Free energy of a mixed-spin Heisenberg cluster on a prism over a 3-gon

Quantum spins a, c, e of size 1/2 and b, d, f of size 1 have H = ΣJ S·S′ = a·b + a·d + b·c + b·e + c·f + d·e + e·f + 2 (a·c + d·f). With ħ and Boltzmann's constant 1, bound F = −T ln Z at T = 2.

Bounds are rounded outwards (lower ones down, upper ones up), and the gaps between them come from the printed numbers.

There are 2³ × 3³ = 216 states. With X = S(S + 1) = 3/4 and 2, the means mₙ of Hⁿ over them are m₁ = 0, m₂ = ΣJ²XX′/3 = (7×(3/4)×2 + 4×(3/4)² + 4×2²)/3 = 115/12 and, with two triangles, abc and def, m₃ = (2/3)ΣΠ(JX) − ΣJ³XX′/6 = (2/3)(9/4 + 6) − 47/6 = −7/3. Exact integer traces give the next ones as 10333/48, −18485/144, 1264955/192, −1964767/288.

Adding angular momenta, a·(b + d) ≥ −3/2, 2 a·c ≥ −3/2, c·(b + f) ≥ −3/2, e·(b + d + f) ≥ −2 and 2 d·f ≥ −4, so H ≥ −21/2. Parallel spins give the ceiling 6.

Z/216 is the mean over the spectrum of φ(x) = exp(−(1/2)x), whose derivatives alternate in sign. A Gauss, Radau or Lobatto rule replaces the spectrum by a few weighted nodes with the same first K moments. It fixes none, one or both of those two ends as nodes, and the others are the roots of an orthogonal polynomial. By Hermite's remainder it overestimates Z if it has a node at −21/2, and otherwise underestimates it.
K = 2: Radau gives (115/1438) φ(−21/2) + 0.9200 φ(115/126) ≈ 15.24 + 0.58, so F ≥ −16.274.
   Radau gives (432/547) φ(−115/72) + (115/547) φ(6) ≈ 1.7552 + 0.0105, so F ≤ −11.887.
K = 3: Lobatto gives 0.031133 φ(−21/2) + 0.81115 φ(−0.7637) + 0.15772 φ(6) ≈ 5.933 + 1.188 + 0.008, so F ≥ −14.679.
   Gauss, from the roots of 1380x² + 336x − 13225, gives 0.4804 φ(−3.220) + 0.5196 φ(2.976) ≈ 2.403 + 0.117, so F ≤ −12.599.
K = 4: Radau, from the roots of 270784x² − 305606x − 2255913, gives 0.01101 φ(−21/2) + 0.5697 φ(−2.377) + 0.4193 φ(3.505) ≈ 2.098 + 1.870 + 0.073, so F ≥ −13.544.
   Radau, from the roots of 153884x² + 462080x − 796521, gives 0.303647 φ(−4.2272) + 0.606116 φ(1.2245) + 0.0902369 φ(6) ≈ 2.5136 + 0.3286 + 0.0045, so F ≤ −12.842.
K = 5: Lobatto, from the roots of 1358082x² + 2520527x − 8218969, gives 0.0041037 φ(−21/2) + 0.3774 φ(−3.557) + 0.5410 φ(1.701) + 0.07750 φ(6) ≈ 0.7820 + 2.2346 + 0.2311 + 0.0039, so F ≥ −13.109.
   Gauss, from the roots of x³ + 0.436205x² − 22.3568x − 1.84696, gives 0.20135 φ(−4.9115) + 0.57133 φ(−0.082505) + 0.22732 φ(4.5578) ≈ 2.347 + 0.595 + 0.023, so F ≤ −12.924.
K = 6: Radau, from the roots of x³ − 1.134069x² − 20.58463x + 11.23506, gives 0.0018634 φ(−21/2) + 0.2691234 φ(−4.283630) + 0.54927 φ(0.53743) + 0.1797 φ(4.880) ≈ 0.3551 + 2.2916 + 0.4198 + 0.0157, so F ≥ −13.002.
   Radau, from the roots of x³ + 4.5227x² − 10.086x − 22.999, gives 0.11824 φ(−5.591) + 0.44453 φ(−1.563) + 0.37624 φ(2.631) + 0.060989 φ(6) ≈ 1.936 + 0.971 + 0.101 + 0.003, so F ≤ −12.955.

Twenty traces took 0.01 s. Gaps are relative to −T ln 216 − F, which is 2.21 at the last row's midpoint, and K = 11 is skipped.
K | F ≥ | F ≤ | gap
6 | −13.002 | −12.955 | 2.1%
7 | −12.9680 | −12.9602 | 0.35%
8 | −12.9634 | −12.9617 | 0.077%
9 | −12.96223 | −12.96199 | 0.011%
10 | −12.962094 | −12.962052 | 0.0019%
12 | −12.96206061 | −12.96205992 | 3.1×10⁻⁵%
For the lower bound at K = 6, the bond-by-bond floor −25/2 gives −13.028, and the floor −7.20 from a certified diagonalization gives −12.973.

The susceptibility has χT = tr M²e^(−H/T)/Z, with M = ΣSᶻ. The same rules bound that trace, on the spectrum weighted by M², and it is divided by the opposite bound on Z. The mean of M² over all states is ΣX/3 = 11/4, that of M²H is (2/9)ΣJXX′ = 157/36, and higher powers of H give 1493/48, 5035/48, 1318279/1728, 695797/216. With K = 12:
T | F ≥ | F ≤ | χT ≥ | χT ≤
8 | −43.603 | −43.602 | 2.245 | 2.246
4 | −22.684 | −22.683 | 1.832 | 1.833
2 | −12.963 | −12.962 | 1.266 | 1.267
1 | −9.006 | −9.004 | 0.739 | 0.742
1/2 | −7.87 | −7.69 | 0.26 | 0.72